Choosing moments to bound the energy of a C₁₁H₁₁ cation with one hexagon in the Pariser–Parr–Pople model

The neutral parent is C₁₁H₁₁, with the SMILES [CH2]C(=CC=C)c1ccccc1. Its 11 carbons, numbered in that order, have one π orbital each, and the 11 bonds are 1–2–3–4–5, 6–7–8–9–10–11, 2–6 and 6–11. The Hamiltonian is H = −t Σ hᵢⱼ + U Σ nᵢ↑nᵢ↓ + Σ Vᵢⱼ(nᵢ − 1)(nⱼ − 1), where hᵢⱼ = Σσ (c†ᵢσ cⱼσ + h.c.) hops along a bond. Here t = 2.4 eV and U = 8 eV. The geometry is idealized as flat, with bonds of 1.4 Å, regular rings, radial bonds from the rings and 120° angles in the chains; 6–2–3–4, 1–2–6–7 and 2–3–4–5 are trans. The last sum has each pair of atoms once. At r Å apart, Vᵢⱼ is the screened form U/(2√(1 + 0.6117r²)) rounded to 0.01 eV, which at the shortest distances gives 2.70 eV at 1.40 Å, 1.87 eV at 2.42 Å and 1.66 eV at 2.80 Å.

E₀ is the lowest energy of this finite lattice model with 10 π electrons. Which of nine families of constraints raise a lower bound on it most cheaply?

Bounds are rounded outwards (lower ones down, upper ones up). Unless stated otherwise, gaps and percentages come from the printed numbers.

The Hückel levels are ±5.3318, ±4.1569, ±2.9758, ±2.4000, ±1.7425 and 0 eV, so 10 free electrons close a shell below a gap of 1.7425 eV, at a total of −33.21 eV. With the interaction, the best determinant found, which breaks spin symmetry with |n↑ − n↓| up to 0.60, gives E₀ ≤ −20.986 eV, and a Lanczos vector of spin 0 over 213,444 determinants gives E₀ ≤ −23.067 eV. Their difference, 2.081 eV, serves as the correlation energy.

A ground state makes the matrix ⟨A†B⟩ positive semidefinite for A, B in any list of operators, and has ⟨A†(Σnᵢ − 10)⟩ = 0, so the least ⟨H⟩ under these conditions is a lower bound. The first list has 1, cᵢσ, nᵢ, nᵢ↑nᵢ↓, cᵢ↑cᵢ↓, the spins Sᵢ and their adjoints. Averaging over spin rotations leaves 407 unknown moments, and the bound is −33.445 eV. No state has the optimal moments found. They make atom 6 empty, single and double with probabilities p₀ = 0.0005, p₁ = 0.9995 and p₂ = 0.0000, for which Cauchy–Schwarz limits √(⟨h₂₆⟩² + ⟨h₆₇⟩² + ⟨h₆,₁₁⟩²) to √(8p₁)(√p₀ + √p₂) = 0.06, yet they have √(0.753² + 1.232² + 1.232²) = 1.90.

At atom 2 the equations of motion are
  [c₂↑, H] = −2.4c₁↑ − 2.4c₃↑ − 2.4c₆↑ + 8n₂↓c₂↑ + φc₂↑,
  [n₂↓c₂↑, H] = 8n₂↓c₂↑ + φn₂↓c₂↑ − 2.4(n₂↓c₁↑ − S⁻₂c₁↓ + c†₁↓c₂↑c₂↓) − 2.4(n₂↓c₃↑ − S⁻₂c₃↓ + c†₃↓c₂↑c₂↓) − 2.4(n₂↓c₆↑ − S⁻₂c₆↓ + c†₆↓c₂↑c₂↓),
where φ = 2.7(n₁ − 1) + 2.7(n₃ − 1) + 2.7(n₆ − 1) + 1.87(n₄ − 1) + … is the potential of the other atoms.
They suggest some of these nine candidates, each taken together with adjoints, spin-rotated images and i ↔ j:
- Hubbard operators: nᵢ↓cᵢ↑ on the 11 atoms
- bond hops: c†ᵢσ cⱼσ′ on the 11 bonds
- spin-dressed electrons: Sᶻᵢcⱼ↑ + S⁻ᵢcⱼ↓ on the 11 bonds
- pair-dressed holes: c†ⱼ↓cᵢ↑cᵢ↓ on the 11 bonds
- assisted hops: Σσ (nᵢ,−σ − ½)c†ᵢσ cⱼσ on the 11 bonds
- spin-dressed Hubbard operators: Sᶻᵢ(nⱼ↓ − ½)cⱼ↑ + S⁻ᵢ(nⱼ↑ − ½)cⱼ↓ on the 11 bonds
- distant spin dressings: Sᶻᵢcₖ↑ + S⁻ᵢcₖ↓ on the 13 pairs i, k two bonds apart
- distant charge dressings: nᵢcₖ↑ on the 13 pairs i, k two bonds apart
- three-site density matrices: ρ ⪰ 0 on the 13 connected triples

Each round tries every candidate left. The table gives the share of the remaining gap that it closes, and in brackets the moments that it adds. Of those that close at least 2% and a third of the round's largest share, the best per added moment is kept. A row ends when its family is kept. We stop after five rounds. Figures for sets whose bounds aren't printed use unrounded values.

candidate | round 1 | round 2 | round 3 | round 4 | round 5
Hubbard operators | 71% (165)
bond hops | 76% (526) | 38% (504)
spin-dressed electrons | 0% (438) | 30% (603) | 37% (564)
pair-dressed holes | 41% (414) | 3% (590) | 9% (564) | 18% (913) | 16% (796)
assisted hops | 36% (908) | 9% (862) | 21% (1211) | 13% (1172) | 13% (964)
spin-dressed Hubbard operators | 0% (490) | 5% (603) | 6% (603) | 9% (887) | 15% (796)
distant spin dressings | 0% (563) | 18% (734) | 23% (678) | 21% (1116) | 26% (1090)
distant charge dressings | 0.3% (553) | 19% (724) | 8% (668) | 8% (1146) | 7% (1068)
three-site density matrices | 68% (956) | 45% (884) | 35% (767) | 34% (663)

round | added | moments | largest block | seconds for the kept set | E₀ ≥ | gap/correlation energy
1 | Hubbard operators | 572 | 22 | 0.3 | −26.035 | 143%
2 | bond hops | 1076 | 44 | 1.6 | −24.907 | 88%
3 | spin-dressed electrons | 1640 | 44 | 3.1 | −24.220 | 55%
4 | three-site density matrices | 2303 | 44 | 11 | −23.827 | 37%
5 | distant spin dressings | 3393 | 70 | 27 | −23.632 | 27%

The spin-dressed electrons work together with the Hubbard operators: they raise the bound by under 0.001 eV in round 1, but by 0.891 eV in round 2. Once the Hubbard operators are in, the gain from bond hops falls from 7.917 eV to 1.128 eV. Leaving one family out of the final set multiplies its gap by 1.49 (Hubbard operators), 1.74 (bond hops), 1.69 (spin-dressed electrons), 1.61 (three-site density matrices) and 1.35 (distant spin dressings).

Here are some uncertified moments of the optima found, beside the trial state's. Some spin correlations are left out.

moment | round 1 | round 2 | round 5 | trial state
⟨n₁⟩ | 0.889 | 0.884 | 0.830 | 0.771
⟨n₂⟩ | 0.923 | 0.916 | 0.912 | 0.901
⟨n₃⟩ | 0.868 | 0.876 | 0.805 | 0.727
⟨n₄⟩ | 0.904 | 0.907 | 0.929 | 0.923
⟨n₅⟩ | 0.865 | 0.853 | 0.820 | 0.769
⟨n₁↑n₁↓⟩ | 0.045 | 0.050 | 0.052 | 0.050
⟨n₂↑n₂↓⟩ | 0.149 | 0.141 | 0.152 | 0.153
⟨n₃↑n₃↓⟩ | 0.065 | 0.072 | 0.094 | 0.080
⟨n₄↑n₄↓⟩ | 0.134 | 0.125 | 0.145 | 0.149
⟨n₅↑n₅↓⟩ | 0.046 | 0.053 | 0.063 | 0.056
⟨h₁₂⟩ | 1.314 | 1.300 | 1.237 | 1.292
⟨h₂₃⟩ | 1.012 | 1.008 | 1.065 | 1.043
⟨h₂₆⟩ | 0.793 | 0.815 | 0.786 | 0.727
⟨h₃₄⟩ | 1.142 | 1.143 | 1.122 | 1.104
⟨h₄₅⟩ | 1.420 | 1.383 | 1.396 | 1.442
⟨S₁·S₂⟩ | – | – | −0.250 | −0.257
⟨S₂·S₃⟩ | – | – | −0.148 | −0.131
⟨S₂·S₆⟩ | – | – | −0.093 | −0.073
⟨S₃·S₄⟩ | – | – | −0.187 | −0.161

The mean occupations per one-electron orbital, each rounded on its own, are:

level | round 1 | round 2 | round 5 | trial state
−5.3318 | 1.969 | 1.980 | 1.954 | 1.957
−4.1569 | 1.941 | 1.950 | 1.936 | 1.937
−2.9758 | 1.873 | 1.871 | 1.889 | 1.912
−2.4000 | 1.766 | 1.727 | 1.818 | 1.909
−1.7425 | 1.621 | 1.609 | 1.686 | 1.811
0.0000 | 0.633 | 0.546 | 0.375 | 0.144
1.7425 | 0.089 | 0.117 | 0.098 | 0.100
2.4000 | 0.054 | 0.090 | 0.088 | 0.088
2.9758 | 0.039 | 0.065 | 0.064 | 0.061
4.1569 | 0.013 | 0.039 | 0.052 | 0.046
5.3318 | 0.002 | 0.005 | 0.040 | 0.036

With the multipliers checked in interval arithmetic, the families kept give −23.632 ≤ E₀ ≤ −23.067 eV. For the plain Hubbard model on the same graph, in units of t, here is the bracket with the first list and Hubbard operators, and the share of it that one more family closes.

model | Hubbard, U = 1t | Hubbard, U = 2t | Hubbard, U = 4t
E₀ ≤ | −11.701 | −9.944 | −7.463
E₀ ≥ | −11.863 | −10.508 | −8.739
bond hops | 3% | 7% | 4%
spin-dressed electrons | 60% | 59% | 48%
pair-dressed holes | 16% | 6% | 3%
assisted hops | <0.1% | 0.3% | 1%
spin-dressed Hubbard operators | 16% | 10% | 9%
distant spin dressings | 43% | 36% | 27%
distant charge dressings | 18% | 11% | 7%
three-site density matrices | 36% | 42% | 44%